Temple and Schur bounds for Fe₂Mn₂ as a butterfly

Sites 1, 2 are Fe³⁺ (s = 5/2); sites 3, 4 are Mn³⁺ (s = 2). H = Σ J Sᵢ·Sⱼ over 5 bonds (model values, cm⁻¹):
J = 35 on 2–3
J = 30 on 1–3, 1–4, 2–4
J = 25 on 1–2
Bound E(S), the lowest energy of total spin S, and find the ground state's spin.

Bounds are rounded outwards (lower ones down, upper ones up), and the squared elements w and the terms of Schur's sum are rounded up. Errors and differences come from the printed numbers.

With S(…) summing spins, H is H₀ = 25 S₁·S₂ + 30 S(1,2)·S(3,4) plus V = 5 S₂·S₃. If S(1,2) and S(3,4) have spins a and b, H₀ has Kambe's levels ε = −2.5 a(a+1) − 15 b(b+1) + 15 S(S+1) − 218.75. Also 5 S₂·S₃ ≥ −5×2×(5/2 + 1) = −35.

By Weyl, a sector's nth level is at least its nth ε − 35; ρ is this bound for n = 2. Its first Kambe state has ⟨H⟩ = η ≥ E, where each bond of V adds J × projection factors × the dot product of the groups it joins. V's squared elements w to other states follow from 6j symbols, and only nonzero ones are listed. Temple gives E ≥ η − Σw/(ρ − η) if η < ρ. The Schur complement gives E ≥ L if L < ρ and Σ w/(ε − 35 − L) ≤ η − L.

S = 0, 5 multiplets: (a, b) = (4, 4) at ε = −568.75, (3, 3) at −428.75, (2, 2) at −323.75, (1, 1) at −253.75, …
  η = −568.75 + 5×(1/2)×(1/2)×(−20) = −593.75, and ρ = −463.75.
  To (3, 3) at −428.75: w = 5²×20/7 < 71.43
  Temple: E ≥ −593.75 − 71.43/130 ≥ −594.300.
  Schur: L = −594.298 works, as 71.43/130.548 ≤ 0.5472 ≤ 0.548.

S = 1, 13 multiplets: (a, b) = (5, 4) at ε = −563.75, (4, 4) at −538.75, (3, 4) at −518.75, (4, 3) at −418.75, …
  η = −563.75 + 5×(1/2)×(1/2)×(−24) = −593.75, and ρ = −573.75.
  To (4, 4) at −538.75: w = 5²×11/36 < 7.639
  To (4, 3) at −418.75: w = 5²×55/36 < 38.2
  Temple: E ≥ −593.75 − 45.839/20 ≥ −596.042.
  Schur: L = −594.392 works, as 7.639/20.642 + 38.2/140.642 ≤ 0.3701 + 0.2717 = 0.6418 ≤ 0.642.

Diagonalization certifies −594.22678 ≤ E(0) ≤ −594.22677. Errors from that upper end, relative to η − E ≈ −593.75 + 594.22677 = 0.47677, with Schur and Ritz keeping the lowest Kambe states exactly:
  Weyl: ≥ −603.75 (1997%)
  Temple: ≥ −594.300 (15%)
  1 state: ≥ −594.298 (15%), ≤ −593.75 (100%)
  2 states: ≥ −594.22702 (0.052%), ≤ −594.2246 (0.46%)
  3 states: ≥ −594.22679 (<0.01%), ≤ −594.22677 (<0.01%)
Second-order perturbation theory, −593.75 − 71.43/140 ≈ −594.260, is too low by 7.0% of η − E.

For other spins Weyl gives E(2) ≥ −538.75 from (5, 4), E(3) ≥ −448.75 from (5, 4), E(4) ≥ −328.75 from (5, 4), and no less for the rest. That leaves S = 0 and 1 open. With every sector diagonalized, E(0) ≤ −594.22677 and any other spin has E ≥ −594.2225, so 0 is lowest, by at least 0.00427 cm⁻¹.